8 repelling beads joined by 7 springs into a tree

Classical beads a to h move in a plane. Each of the springs ab, bc, bh, cd, ce, cf, cg has the energy r²/2, and each of the 28 pairs of beads adds 1/r, r being their distance. Springs can cross. Enclose the lowest energy E₀.

Bounds are rounded outwards (lower ones down, upper ones up), the best c down, and energies in other dimensions up. Unless stated otherwise, gaps come from the printed bounds, and shares of the gap are rounded so that they add up.

For any w > 0, 1/r ≥ m(w) − wr²/2 with m = (3/2)w^(1/3), and equality at w = 1/r³. Giving each pair a weight w leaves Σ m(w) plus a quadratic form in the positions, with the matrix Ω = L − L(w), where L is the springs' graph Laplacian and L(w) that of the weights. So Ω ⪰ 0 proves E₀ ≥ Σ m(w).

Equal weights. The degrees are 1, 3, 5, 1, 1, 1, 1, 1, and det(λ − L) = λ(λ − 1)⁴(λ³ − 10λ² + 25λ − 8). Its lowest nonzero root, 0.3738, must cover the eigenvalue 8w of L(w), so w = 0.04672 (rounded down) and E₀ ≥ 15.12.

Paths. There are 7, 13, 8 pairs at graph distances D = 1, 2, 3. Try w = c/D³. By Cauchy–Schwarz a pair's r² is at most D times the sum of r² along a shortest path, so it loads each spring there by c/D², shared equally among such paths. The loads, divided by c, are
bc: 1 + 6/4 + 8/9 = 3.3889
cd ce cf cg: 1 + 4/4 + 2/9 = 2.2222
ab bh: 1 + 2/4 + 4/9 = 1.9444
Loads up to 1 keep Ω ⪰ 0, so c ≈ 0.2951. The unrounded c gives m ≈ 0.9986, 0.4993, 0.3329 and E₀ ≥ 16.14. Testing Ω directly allows c = 0.4253, for 18.23.

Free weights. E is convex in the Gram matrix of the beads, so its minimum in 7 dimensions is easy to find, and its unrounded distances give the best w, here rounded down.
pairs | D | r | w | m | r in 2D
ab bh | 1 | 1.251 | 0.51 | 1.1984 | 1.26
bc | 1 | 1.727 | 0.194 | 0.8683 | 1.80
cd ce cf cg | 1 | 1.339 | 0.416 | 1.1198 | 1.29–1.39
ac ch | 2 | 2.749 | 0.0481 | 0.5455 | 2.85
ah | 2 | 1.798 | 0.171 | 0.8326 | 1.73
bd be bf bg | 2 | 2.543 | 0.0608 | 0.5898 | 2.04–3.07
de df dg ef eg fg | 2 | 2.036 | 0.118 | 0.7357 | 1.48–2.56
ad ae af ag dh eh fh gh | 3 | 3.448 | 0.0243 | 0.4345 | 2.55–4.21
Ω has the diagonal 0.174, 1.543, 3.046, 0.121, 0.121, 0.121, 0.121, 0.174, and exact elimination finds only the positive pivots 0.174, 0.161, 0.234, 0.002, 0.002, 0.002, 0.0007. So E₀ ≥ 19.91. Weights of 14 digits (<0.01 s) give 19.93, and with the best of 150 descents in 2D,
19.93 ≤ E₀ ≤ 20.47.

Relative to the upper bound, the gap is 26% with equal weights, 21% with paths, 11% with the best c and 2.6% with free weights. The relaxed optimum spans 5 dimensions (numerically), with Σx² = 14.3, 2.07, 2.07, 2.07, 1.62 along its principal axes. The trial has Σx² = 17.4, 5.87. Of the gap, from unrounded values, 0.1% is the quadratic form Ω, and the tangents lose 99.9%, led by the rows of de (55.9%), ad (23.7%) and bd (18.3%). The best energies found in 1D (24.31) and in 3D (20.07) obey the same bound.